What does it cost to align the spins of Ac³⁰⁺?

The actinium ion Ac³⁰⁺ has 59 electrons and a fixed nucleus, with H = Σᵢ(−½∇ᵢ² − 89/rᵢ) + W (continuum, nonrelativistic, atomic units), where W sums 1/rᵢⱼ over 1711 pairs. Bound the lowest energy E(S) at total spin S = 1/2, 9/2, 19/2, 27/2, 35/2, 45/2, 49/2, 57/2 and 59/2, and compare it with the ground state's, E₀.

Bounds, including those on the percentage cost of full polarization, are rounded outwards (lower ones down, upper ones up). Gaps and percentages come from the printed numbers.

The Hartree–Fock determinant [Kr] 4d¹⁰ 4f¹³ ²F° gives E₀ ≤ −23319. A multiplet of spin S or more has a component with 59/2 + S electrons up and 59/2 − S down, which fill levels separately. Without W, shell n holds n² of each at −3960.5/n²:

S | up, by shell | down, by shell | Σ 1/(2n²) | E(S) ≥
1/2 | 1 + 4 + 9 + 16 | 1 + 4 + 9 + 15 | 127/32 | −31437
9/2 | 1 + 4 + 9 + 16 + 4 | 1 + 4 + 9 + 11 | 3139/800 | −31081
19/2 | 1 + 4 + 9 + 16 + 9 | 1 + 4 + 9 + 6 | 1547/400 | −30635
27/2 | 1 + 4 + 9 + 16 + 13 | 1 + 4 + 9 + 2 | 1529/400 | −30279
35/2 | 1 + 4 + 9 + 16 + 17 | 1 + 4 + 7 | 839/225 | −29537
45/2 | 1 + 4 + 9 + 16 + 22 | 1 + 4 + 2 | 799/225 | −28129
49/2 | 1 + 4 + 9 + 16 + 24 | 1 + 4 | 87/25 | −27566
57/2 | 1 + 4 + 9 + 16 + 25 + 3 | 1 | 73/24 | −24094
59/2 | 1 + 4 + 9 + 16 + 25 + 4 | 0 | 23/9 | −20243

This already excludes S = 59/2 for the ground state. Smearing the 59 electrons to Gaussians of width s lowers their repulsion, and their difference from a screening charge (charges q shaped like exp(−r²/a²)) has a positive Coulomb energy. Dropping that square gives Onsager's inequality W ≥ Σᵢu(rᵢ) − D, with u(r) = maxₛ[Σq erf(r/√(a² + s²))/r − 1/(√(2π)s)] and D = ΣΣqq′/√(π(a² + a′²)). That leaves independent electrons, whose lowest levels we add up. In −½∇² − 89/r + u with no condition on the spin, (q, a) = (1.6, 0.016), (6, 0.046), (16.1, 0.12), (35.1, 0.31) gives D ≤ 7014.64 and, per electron, the lower bounds 1s² −3508.03, 2s² −636.43, 2p⁶ −617.99, 3s² −184.17, 3p⁶ −174.89, 3d¹⁰ −157.16, 4s² −69.04, 4p⁶ −64.70, 4d¹⁰ −56.50, 4f¹³ −45.17, so E₀ ≥ −16664.63 − 7014.64 ≥ −23680.

Refitting the screening for each S, and taking a determinant of that spin, brackets each excitation energy:

S | determinant | E(S) ≤ | E(S) ≥ | E(S) − E₀
1/2 | [Kr] 4d¹⁰ 4f¹³ | −23319 | −23680 | 0 to 361
9/2 | [Kr] 4d¹⁰ 4f⁹ 5s 5p³ | −23275 | −23630 | 0 to 405
19/2 | [Kr] 4d⁷ 4f⁷ 5s 5p³ 5d⁵ | −23160 | −23503 | 0 to 520
27/2 | [Ar] 3d¹⁰ 4s² 4p⁴ 4d⁵ 4f⁷ 5s 5p³ 5d⁵ 5f⁴ | −23009 | −23340 | 0 to 671
35/2 | [Ar] 3d⁸ 4s 4p³ 4d⁵ 4f⁷ 5s 5p³ 5d⁵ 5f⁷ 5g | −22634 | −22946 | 373 to 1046
45/2 | [Ne] 3s² 3p⁴ 3d⁵ 4s 4p³ 4d⁵ 4f⁷ 5s 5p³ 5d⁵ 5f⁷ 5g⁶ | −21829 | −22108 | 1211 to 1851
49/2 | [Ne] 3s 3p³ 3d⁵ 4s 4p³ 4d⁵ 4f⁷ 5s 5p³ 5d⁵ 5f⁷ 5g⁸ | −21466 | −21729 | 1590 to 2214
57/2 | 1s² 2s 2p³ 3s 3p³ 3d⁵ 4s 4p³ 4d⁵ 4f⁷ 5s 5p³ 5d⁵ 5f⁷ 5g⁹ 6s 6p² | −18837 | −19040 | 4279 to 4843
59/2 | 1s 2s 2p³ 3s 3p³ 3d⁵ 4s 4p³ 4d⁵ 4f⁷ 5s 5p³ 5d⁵ 5f⁷ 5g⁹ 6s 6p³ | −15247 | −15416 | 7903 to 8433

Here are the certificates for four of these rows. For S = 27/2, (q, a) = (2.5, 0.019), (9.3, 0.063), (23.3, 0.17), (23.6, 0.49) and D ≤ 6371.36 (the unrounded sum of self-energies near 131, 548, 1274, 453 and cross terms near 399, 384, 136, 1349, 501, 1196). For S = 35/2, (q, a) = (2.3, 0.019), (8.7, 0.059), (22.2, 0.17), (25.4, 0.5) and D ≤ 6038.20 (the unrounded sum of self-energies near 111, 512, 1157, 515 and cross terms near 364, 337, 132, 1211, 495, 1205). For S = 49/2, (q, a) = (2.2, 0.018), (8.4, 0.059), (15.2, 0.17), (33, 0.48) and D ≤ 5319.90 (the unrounded sum of self-energies near 107, 477, 542, 905 and cross terms near 338, 221, 171, 801, 647, 1112). For S = 59/2, (q, a) = (2.2, 0.029), (7.2, 0.086), (17.8, 0.22), (31.4, 0.52) and D ≤ 4396.98 (the unrounded sum of self-energies near 66.6, 240, 575, 756 and cross terms near 197, 199, 150, 612, 484, 1117). Lower bounds on the filled levels:

subshell | S = 27/2 | S = 35/2 | S = 49/2 | S = 59/2
1s | 1↑ 1↓ −3521.48 | 1↑ 1↓ −3535.22 | 1↑ 1↓ −3568.14 | 1↑ −3666.30
2s | 1↑ 1↓ −650.64 | 1↑ 1↓ −661.83 | 1↑ 1↓ −690.07 | 1↑ −739.68
2p | 3↑ 3↓ −632.23 | 3↑ 3↓ −643.73 | 3↑ 3↓ −673.34 | 3↑ −730.25
3s | 1↑ 1↓ −197.56 | 1↑ 1↓ −204.65 | 1↑ −222.00 | 1↑ −242.51
3p | 3↑ 3↓ −188.40 | 3↑ 3↓ −195.84 | 3↑ −214.16 | 3↑ −236.84
3d | 5↑ 5↓ −170.96 | 5↑ 3↓ −179.30 | 5↑ −199.95 | 5↑ −225.70
4s | 1↑ 1↓ −78.18 | 1↑ −81.41 | 1↑ −88.30 | 1↑ −96.47
4p | 3↑ 1↓ −73.90 | 3↑ −77.22 | 3↑ −84.42 | 3↑ −93.20
4d | 5↑ −65.93 | 5↑ −69.46 | 5↑ −77.39 | 5↑ −86.82
4f | 7↑ −55.33 | 7↑ −59.19 | 7↑ −68.37 | 7↑ −77.72
5s | 1↑ −38.63 | 1↑ −39.89 | 1↑ −41.97 | 1↑ −45.32
5p | 3↑ −36.63 | 3↑ −37.89 | 3↑ −40.03 | 3↑ −43.54
5d | 5↑ −32.98 | 5↑ −34.27 | 5↑ −36.50 | 5↑ −40.11
5f | 4↑ −28.38 | 7↑ −29.66 | 7↑ −31.94 | 7↑ −35.26
5g | empty | 1↑ −25.00 | 8↑ −26.61 | 9↑ −29.20
6s | empty | empty | empty | 1↑ −25.78
6p | empty | empty | empty | 3↑ −24.85

So E(27/2) ≥ −16968.60 − 6371.36 ≥ −23340, E(35/2) ≥ −16907.45 − 6038.20 ≥ −22946, E(49/2) ≥ −16408.81 − 5319.90 ≥ −21729 and E(59/2) ≥ −11018.91 − 4396.98 ≥ −15416. As −22946 > −23319, every ground state of Ac³⁰⁺ has S ≤ 33/2. S = 27/2 is not excluded: its determinant is 310 above the best one, but its gap is 331. Between neighbouring rows the bounds prove E(27/2) < E(35/2), E(35/2) < E(45/2), E(45/2) < E(49/2), E(49/2) < E(57/2) and E(57/2) < E(59/2).

Each gap, split by evaluating the steps in the determinant, against its exchange energy X (uncertified):

S | gap | smearing loss | dropped square | the rest | X | gap/X
1/2 | 361 | 158 | 200 | 3 | 378 | 0.96
9/2 | 355 | 155 | 197 | 3 | 372 | 0.95
19/2 | 343 | 150 | 191 | 2 | 367 | 0.93
27/2 | 331 | 143 | 186 | 2 | 365 | 0.91
35/2 | 312 | 134 | 175 | 3 | 359 | 0.87
45/2 | 279 | 118 | 158 | 3 | 347 | 0.80
49/2 | 263 | 110 | 151 | 2 | 347 | 0.76
57/2 | 203 | 82 | 119 | 2 | 319 | 0.64
59/2 | 169 | 62 | 105 | 2 | 297 | 0.57

From S = 1/2 to 59/2 the antiparallel pairs, which no Fermi hole keeps apart, go from 870 to 0, and the smearing loss from 42% to 21% of X. Full polarization costs between 33.8% and 35.7% of the total binding energy.